Anticommutation bounds for the XYZ model on a sawtooth ring of 3 triangles

With Pauli matrices X, Y, Z on 6 sites, H is the sum of
2XᵢXⱼ + 3YᵢYⱼ − 4ZᵢZⱼ on i–j = 1–2, 1–3, 1–5, 1–6, 2–3, 3–4, 3–5, 4–5, 5–6
Bound its lowest eigenvalue E₀.

Bounds, including those on the stars' eigenvalues, are rounded outwards (lower ones down, upper ones up). Percentages come from the printed bounds.

The 27 terms alone give E₀ ≥ −9×2 − 9×3 − 9×4 = −81. If strings P anticommute in pairs, (Σ cP)² = Σ c². Split H into such groups, and add up their minima:
  2X₁X₂ + 3Y₁Y₃ − 4Z₁Z₆ ≥ −√29
  3Y₁Y₂ − 4Z₁Z₃ + 2X₁X₆ ≥ −√29
  −4Z₁Z₂ + 2X₁X₃ + 3Y₁Y₆ ≥ −√29
  2X₁X₅ − 4Z₄Z₅ + 3Y₅Y₆ ≥ −√29
  3Y₁Y₅ + 2X₄X₅ − 4Z₅Z₆ ≥ −√29
  −4Z₁Z₅ + 3Y₄Y₅ + 2X₅X₆ ≥ −√29
  2X₂X₃ − 4Z₃Z₄ + 3Y₃Y₅ ≥ −√29
  3Y₂Y₃ + 2X₃X₄ − 4Z₃Z₅ ≥ −√29
  −4Z₂Z₃ + 3Y₃Y₄ + 2X₃X₅ ≥ −√29
So E₀ ≥ −9×√29 ≥ −48.467.

Or split H into stars, each with half of each of one site's bonds. Their lowest eigenvalues are at least −8.14 for {1,3,5} and −4.188 for {2,4,6}, so E₀ ≥ −36.984.

From above, take a stabilizer state with Z₁Z₂ = Z₁Z₃ = Z₁Z₅ = Z₁Z₆ = Z₃Z₄ = +1. Then Z₂Z₃ = Z₁Z₂·Z₁Z₃ = +1, Z₃Z₅ = Z₁Z₃·Z₁Z₅ = +1, Z₄Z₅ = Z₁Z₃·Z₁Z₅·Z₃Z₄ = +1 and Z₅Z₆ = Z₁Z₅·Z₁Z₆ = +1. The other 18 terms average 0, as each anticommutes with one of these (X₁X₂ with Z₁Z₃, Y₁Y₂ with Z₁Z₃, X₁X₃ with Z₁Z₂, Y₁Y₃ with Z₁Z₂, X₁X₅ with Z₁Z₂, Y₁Y₅ with Z₁Z₂, X₁X₆ with Z₁Z₂, Y₁Y₆ with Z₁Z₂, …). So E₀ ≤ −9×4 = −36.

Diagonalization certifies −36.20659 ≤ E₀ ≤ −36.20658. Relative to that upper bound, the groups are 34% off, the stars 2.1% and the stabilizer state 0.57%. A moment bound minimizes ⟨H⟩ requiring only ⟨O†O⟩ ≥ 0, for O in the span of 1 and:
  the 18 single Paulis (12 moments after symmetry): E₀ ≥ −58.501, 62% off
  the 27 terms, knowing only which anticommute (Lovász): E₀ ≥ −48.467, 34% off
  the terms, with their true products (36 moments): E₀ ≥ −36.274, 0.19% off
  + all strings on a site or bond (63 moments): E₀ ≥ −36.237, 0.084% off
  + products of touching terms (94 moments, 0.3 s): E₀ ≥ −36.2066, <0.001% off
  + products of any two terms (123 moments, 2 s): E₀ ≥ −36.2066, <0.001% off

Uncertified means of each type of term:
term | Lovász | last relaxation | a ground state
XX | −0.371 | 0.047 | 0.047
YY | −0.557 | −0.046 | −0.046
ZZ | 0.743 | 0.995 | 0.995